Density-matrix bounds for nitric acid (HNO₃) as it twists about N–O1, (8e, 7o)

The model geometry is planar Cs, with these bond lengths in Å: N–O1 1.38; N–O2 1.19; N–O3 1.20; O1–H 0.97. Angles: O2–N–O1 114°, O3–N–O1 116°, H–O1–N 104°. Dihedral: O2–N–O1–H 180°. From there the two halves turn rigidly about N–O1, until the dihedral H–O1–N–O2 is θ = 180°, 160°, 140°, 125°, 110°, 100° and 90°. At each point H is the Coulomb Hamiltonian of 8 electrons in the 7 natural orbitals of a singlet CASSCF/cc-pVDZ solution, with 12 inner orbitals kept full. This finite model is defined by its integrals in double precision, and its lower bounds say nothing about the continuum.

Orbitals at 180° (main atomic weights):
1: π(N–O2, N–O3); N 2p 54%, O3 2p 29%
2: σ(O1–H); O1 2p 65%, H 1s 26%
3: σ(N–O1); O1 2p 55%, N 2p 29%
4: nonbonding π; O2 2p 56%, O3 2p 42%
5: π*(N–O2, N–O3); N 2p 44%, O2 2p 28%
6: σ*(N–O1); O1 2p 37%, N 2p 30%
7: σ*(O1–H); H 1s 60%, O1 2p 21%, non-valence 11%

E(θ) is H's lowest singlet eigenvalue, in millihartree (mEh) from −279.467 hartree. The correlation energy will mean its depth below the restricted Hartree–Fock solution of H that is reached from Φ, the closed-shell determinant of these orbitals with most weight in that state. How do the lower bounds hold up along this path, and do MP2 or coupled cluster fall below them?

Energy bounds are rounded outwards (lower ones down, upper ones up), and MP2, CCSD and CCSD(T) energies towards E. The bounds' gaps, and the percentages that follow, come from the printed numbers.

⟨H⟩ is linear in the one- and two-electron density matrices (the moments), so its minimum under conditions that every state obeys is a lower bound, here certified in interval arithmetic. The minimizing moments are called the optimum. With annihilators a, occupations n = a†a and their total N, ⟨B†B⟩ ≥ 0 for any linear combination B of monomials aa (D), a†a† (Q) or a†a (G). For aaa (T1) or a†aa (T2), the three-electron terms cancel in ⟨B†B + BB†⟩ ≥ 0. The moments are spin-invariant, and obey the sum rules ⟨X(N − 8)⟩ = ⟨XS_z⟩ = 0 for X = 1 or a†a.

Full CI gives the trial state Ψ, which is numerically exact, so the gaps below are the lower bounds' own slack.
θ | natural occupations | weight of Φ | correlation energy | E ≤
180° | 1.99 1.98 1.97 1.92 0.10 0.03 0.02 | 0.93 | 105 | −106.374
160° | 1.98 1.98 1.97 1.92 0.10 0.03 0.02 | 0.92 | 106 | −105.358
140° | 1.98 1.98 1.97 1.91 0.10 0.03 0.02 | 0.92 | 107 | −102.818
125° | 1.98 1.98 1.97 1.91 0.11 0.03 0.02 | 0.92 | 108 | −100.623
110° | 1.98 1.98 1.97 1.91 0.11 0.03 0.02 | 0.92 | 109 | −98.803
100° | 1.98 1.98 1.97 1.90 0.11 0.03 0.02 | 0.92 | 110 | −98.027
90° | 1.98 1.98 1.97 1.90 0.11 0.03 0.02 | 0.92 | 110 | −97.706

Lower bounds, with each gap as a share of the correlation energy:
θ | DQ | DQG | DQG+T1 | DQG+T1+T2
180° | −285.9 (171%) | −111.30 (4.7%) | −107.905 (1.5%) | −106.549 (0.17%)
160° | −284.3 (169%) | −110.46 (4.8%) | −106.934 (1.5%) | −105.539 (0.17%)
140° | −280.6 (166%) | −108.30 (5.1%) | −104.466 (1.5%) | −103.006 (0.18%)
125° | −277.6 (164%) | −106.33 (5.3%) | −102.283 (1.5%) | −100.814 (0.18%)
110° | −275.0 (162%) | −104.61 (5.3%) | −100.428 (1.5%) | −98.992 (0.17%)
100° | −273.7 (160%) | −103.84 (5.3%) | −99.618 (1.4%) | −98.215 (0.17%)
90° | −273.1 (159%) | −103.51 (5.3%) | −99.275 (1.4%) | −97.893 (0.17%)
mean seconds | 0.5 | 0.8 | 1.6 | 13

Next is the DQG optimum, uncertified. An eigenvalue is the least value of a condition's mean square over B with coefficients of norm 1 (– if above −10⁻⁵).
θ | DQG gap | largest difference from Ψ's occupations | T1 eigenvalue | T2 eigenvalue | gap closed by T1
180° | 4.926 | 0.0029 | −0.0066 | −0.014 | 69%
160° | 5.102 | 0.0029 | −0.0056 | −0.013 | 69%
140° | 5.482 | 0.0032 | −0.0054 | −0.011 | 70%
125° | 5.707 | 0.0035 | −0.0056 | −0.011 | 71%
110° | 5.807 | 0.0036 | −0.0059 | −0.011 | 72%
100° | 5.813 | 0.0036 | −0.0061 | −0.011 | 73%
90° | 5.804 | 0.0036 | −0.0061 | −0.011 | 73%

At 180°, Ψ has the leading weights |2222000⟩ 0.926, |2220200⟩ 0.040, |2202020⟩ 0.013 (digits are occupations of that point's natural orbitals, in order). The DQG optimum violates T1, for example on orbitals 2 [σ(O1–H)], 4 [nonbonding π] and 7 [σ*(O1–H)]. For B = a₇↑a₄↑a₂↑ (braces are anticommutators), {B†, B} = n₂↑n₄↑n₇↑ + (1−n₂↑)(1−n₄↑)(1−n₇↑) = 1 − n₂↑ − n₄↑ − n₇↑ + n₂↑n₄↑ + n₂↑n₇↑ + n₄↑n₇↑ has the rounded mean 0.000 in Ψ, but −0.002 in that optimum. Alone, this inequality gives E ≥ −111.11, closing 3.9% of the gap.

That optimum also violates T2, for example on orbitals 4 [nonbonding π], 5 [π*(N–O2, N–O3)] and 7 [σ*(O1–H)]. Take B₁ = a†₄↑a₇↑a₅↑ and B₂ = a†₅↓a₇↑a₄↓.
rounded mean of | Ψ | DQG
{B₁†, B₁} = (1−n₄↑)n₅↑n₇↑ + n₄↑(1−n₅↑)(1−n₇↑) = n₄↑ − n₄↑n₅↑ − n₄↑n₇↑ + n₅↑n₇↑ | 0.942 | 0.956
{B₂†, B₂} = n₄↓(1−n₅↓)n₇↑ + (1−n₄↓)n₅↓(1−n₇↑) | 0.050 | 0.035
{B₁†, B₂} = [n₇↑ + (1−n₇↑)]a†₅↑a†₅↓a₄↓a₄↑ = a†₅↑a†₅↓a₄↓a₄↑ | −0.196 | −0.198
In the last column the cross term's size exceeds the Cauchy–Schwarz limit √(0.956×0.035) = 0.183. For B = B₁ + 4B₂, ⟨B†B + BB†⟩ = 0.956 + 16×0.035 − 8×0.198 = −0.068, against 0.174 in Ψ. Alone, this 2×2 block gives E ≥ −111.28, closing 0.4% of the gap.

At 100°, where the DQG gap is largest in mEh, Ψ has the leading weights |2222000⟩ 0.918, |2220200⟩ 0.046, |2202020⟩ 0.013. The DQG optimum violates T1, for example on orbitals 2 [σ(O1–H)], 4 [nonbonding] and 7 [σ*(O1–H)]. For B = a₇↑a₄↑a₂↑, {B†, B} = n₂↑n₄↑n₇↑ + (1−n₂↑)(1−n₄↑)(1−n₇↑) = 1 − n₂↑ − n₄↑ − n₇↑ + n₂↑n₄↑ + n₂↑n₇↑ + n₄↑n₇↑ has the rounded mean 0.000 in Ψ, but −0.003 in that optimum. Alone, this inequality gives E ≥ −103.64, closing 3.4% of the gap.

That optimum also violates T2, for example on orbitals 3 [σ(N–O1)], 4 [nonbonding] and 6 [σ*(N–O1)]. For B = a†₄↓a₆↑a₃↑, {B†, B} = n₃↑(1−n₄↓)n₆↑ + (1−n₃↑)n₄↓(1−n₆↑) = n₄↓ − n₃↑n₄↓ + n₃↑n₆↑ − n₄↓n₆↑ has the mean 0.001 in Ψ, but −0.003 in that optimum. Alone, this inequality gives E ≥ −103.67, closing 2.9% of the gap.

At 90°, Ψ has the leading weights |2222000⟩ 0.918, |2220200⟩ 0.047, |2202020⟩ 0.013. The DQG optimum violates T2, for example on orbitals 4 [nonbonding], 5 [π*(N–O2, N–O3)] and 7 [σ*(O1–H)]. Take B₁ = a†₄↓a₇↑a₅↓ and B₂ = a†₅↑a₇↑a₄↑.
rounded mean of | Ψ | DQG
{B₁†, B₁} = (1−n₄↓)n₅↓n₇↑ + n₄↓(1−n₅↓)(1−n₇↑) = n₄↓ − n₄↓n₅↓ − n₄↓n₇↑ + n₅↓n₇↑ | 0.9342 | 0.9461
{B₂†, B₂} = n₄↑(1−n₅↑)n₇↑ + (1−n₄↑)n₅↑(1−n₇↑) | 0.0577 | 0.0448
{B₁†, B₂} = [n₇↑ + (1−n₇↑)]a†₅↑a†₅↓a₄↓a₄↑ = a†₅↑a†₅↓a₄↓a₄↑ | −0.2125 | −0.2137
In the last column the cross term's size exceeds the Cauchy–Schwarz limit √(0.9461×0.0448) = 0.2059. For B = B₁ + 4B₂, ⟨B†B + BB†⟩ = 0.9461 + 16×0.0448 − 8×0.2137 = −0.0467, against 0.1574 in Ψ. Alone, this 2×2 block gains next to nothing.

MP2, CCSD (iterated from the CISD amplitudes) and CCSD(T) are floating-point values for the same H, on the restricted Hartree–Fock solution that Φ relaxes to.
θ | HOMO–LUMO gap (hartree) | MP2 | CCSD | CCSD(T)
180° | 0.64 | −76.5 | −105.75 | −106.178
160° | 0.64 | −75.2 | −104.72 | −105.160
140° | 0.63 | −72.0 | −102.15 | −102.620
125° | 0.63 | −69.3 | −99.94 | −100.42
110° | 0.62 | −67.0 | −98.10 | −98.59
100° | 0.62 | −66.0 | −97.31 | −97.82
90° | 0.62 | −65.6 | −96.99 | −97.50
All the values shown lie above the upper bounds, and so above E.

One point's lower bound and another's upper bound enclose E(90°) − E(180°), which the trial energies put at 8.668.
conditions | at least | at most | width over that
DQG | −103.51 − (−106.374) = 2.864 | −97.706 − (−111.30) = 13.594 | 124%
DQG+T1 | −99.275 − (−106.374) = 7.099 | −97.706 − (−107.905) = 10.199 | 36%
DQG+T1+T2 | −97.893 − (−106.374) = 8.481 | −97.706 − (−106.549) = 8.843 | 4.2%
DQG+T1+T2 proves that 180° is the lowest of these points in this orbital space, whereas DQG+T1 cannot rule out 160°.